Density-matrix conditions for a seven-site cluster with nine bonds in the Hubbard model

The seven sites have one orbital each, and the nine bonds are 1–2–…–7, 1–7, 2–6 and 3–6. The Hamiltonian is H = −t Σ hᵢⱼ + U Σ nᵢ↑nᵢ↓, where hᵢⱼ = Σσ (c†ᵢσ cⱼσ + h.c.) hops along a bond. Here t = 1 and U = 6, so energies are in units of t.

We bound E₀, the lowest energy of this finite lattice model with five electrons and any spin, by minimizing ⟨H⟩ under conditions that every two-electron density matrix obeys. The dual solutions are verified in interval arithmetic.

Bounds are rounded outwards (lower ones down, upper ones up). Gaps, gains and their percentages come from the printed numbers.

The one-electron levels are −2.773, −1.247, −0.480, 0, 0.445, 1.802 and 2.253, so five free electrons leave an open shell, with one in the orbital at −0.480. The best determinant found gives E₀ ≤ −4.608 and a Lanczos vector of spin 1/2 over 735 determinants gives E₀ ≤ −5.787, a correlation energy of 1.179.

Averaged over spin rotations and the symmetry (1↔4, 2↔3, 5↔7), the one- and two-electron density matrices have 353 distinct entries, which fix ⟨H⟩ and are tied by ⟨Σnᵢ⟩ = 5 and ⟨c†c(Σnᵢ − 5)⟩ = 0. Condition D asks for ⟨A†A⟩ ≥ 0 for every combination A of products cc, which gives blocks of 28 singlet and 21 triplet pairs. Alone, it lets all 10 electron pairs take the ground state of two electrons with the one-body terms divided by 4. That energy is at least −1.1684 for a singlet and −1.0051 for a triplet, so E₀ ≥ 10×(−1.1684) = −11.6840. This puts 4.41 electrons in one orbital.

Q does the same for c†c†, and G for c†c less a constant, with 49 charge and 49 spin operators. T1 and T2 ask for ⟨A†A + AA†⟩ ≥ 0 with A made of ccc or of c†cc, in which three-electron terms cancel; T2 has 343 spin-½ and 147 spin-3/2 operators. Symmetry splits the blocks further.

conditions | largest block | seconds | E₀ ≥ | gap/correlation energy
DQ | 16 | 0.1 | −7.229 | 122%
DG | 25 | 0.2 | −6.395 | 52%
DQG | 25 | 0.2 | −6.336 | 47%
DQG + T1 | 56 | 0.5 | −6.133 | 29%
DQG + T2 terms within a bond | 31 | 0.3 | −6.324 | 46%
DQG + T2 terms on any two sites | 67 | 0.5 | −6.234 | 38%
DQG + T1 + T2 | 172 | 4.8 | −5.957 | 14%
DQG at Sᶻ = ½, without the spin average | 49 | 2.1 | −6.166 | 32%

The optima found violate the missing conditions by these lowest eigenvalues, for A with a unit vector of coefficients over distinct products of spin orbitals.

optimum | Q (singlet, triplet) | G (charge, spin) | T1 (spin ½, 3/2) | T2 (spin ½, 3/2)
D | −1.3, −1.3 | −0.98, −6.6 | −1.4, −1.4 | −6.6, −6.6
DQ | imposed | −0.17, −0.32 | −0.11, −0.061 | −0.33, −0.35
DG | −0.062, ≥ 0 | imposed | −0.083, −0.014 | −0.12, −0.040
DQG | imposed | imposed | −0.051, −0.0063 | −0.075, −0.042
DQG + T1 | imposed | imposed | imposed | −0.033, −0.026

A most violated T2 operator at the DQG optimum has 3%, 51% and 46% of its weight on one, two and three sites. Of the 0.379 that T1 and T2 gain together, T1 alone brings 54% and T2 within bonds 3%. Taking one block out of DQG lowers its unrounded bound by 1.430 for D's singlets, 0.328 for G's spin block, 0.062 for G's charge block, 0.059 for Q's singlets and 0.026 for D's triplets, and by under 0.001 for Q's triplets. Some of the uncertified optimal moments compare with the symmetry-averaged trial state's as follows.

moment | DQ | DQG | all five | trial state
⟨n₁⟩ | 0.705 | 0.725 | 0.731 | 0.734
⟨n₂⟩ | 0.721 | 0.706 | 0.698 | 0.692
⟨n₅⟩ | 0.740 | 0.738 | 0.748 | 0.767
⟨n₆⟩ | 0.668 | 0.661 | 0.646 | 0.615
⟨n₁↑n₁↓⟩ | 0.009 | 0.015 | 0.021 | 0.026
⟨n₂↑n₂↓⟩ | 0.007 | 0.020 | 0.030 | 0.036
⟨n₅↑n₅↓⟩ | 0.007 | 0.015 | 0.021 | 0.027
⟨n₆↑n₆↓⟩ | 0.006 | 0.021 | 0.030 | 0.034
⟨h₁₂⟩ | 0.828 | 0.751 | 0.722 | 0.692
⟨h₁₇⟩ | 1.054 | 0.929 | 0.903 | 0.939
⟨h₂₃⟩ | 0.827 | 0.840 | 0.881 | 0.919
⟨h₂₆⟩ | 0.776 | 0.750 | 0.768 | 0.795
⟨h₅₆⟩ | 0.702 | 0.680 | 0.671 | 0.643
⟨S₁·S₂⟩ | −0.218 | −0.129 | −0.114 | −0.097
⟨S₁·S₇⟩ | −0.365 | −0.217 | −0.231 | −0.268
⟨S₂·S₃⟩ | −0.197 | −0.136 | −0.136 | −0.133
⟨S₂·S₆⟩ | −0.191 | −0.111 | −0.113 | −0.106
natural occupation 2 | 1.879 | 1.645 | 1.623 | 1.655
natural occupation 3 | 0.789 | 0.870 | 0.907 | 0.968
natural occupation 4 | 0.121 | 0.288 | 0.261 | 0.206

As U varies, the first three rungs give these lower bounds.

U | best determinant | trial spin | E₀ ≤ | DQ | DG | DQG | last gap/correlation energy
−4 | −12.426 | 1/2 | −13.310 | −41.492 | −14.450 | −14.430 | 127%
1 | −7.686 | 1/2 | −7.765 | −7.954 | −7.806 | −7.799 | 43%
2 | −6.872 | 1/2 | −7.164 | −7.663 | −7.303 | −7.281 | 40%
4 | −5.483 | 1/2 | −6.318 | −7.372 | −6.705 | −6.661 | 41%
8 | −4.159 | 1/2 | −5.438 | −7.145 | −6.214 | −6.144 | 55%
16 | −4.055 | 1/2 | −4.786 | −7.000 | −5.914 | −5.821 | 142%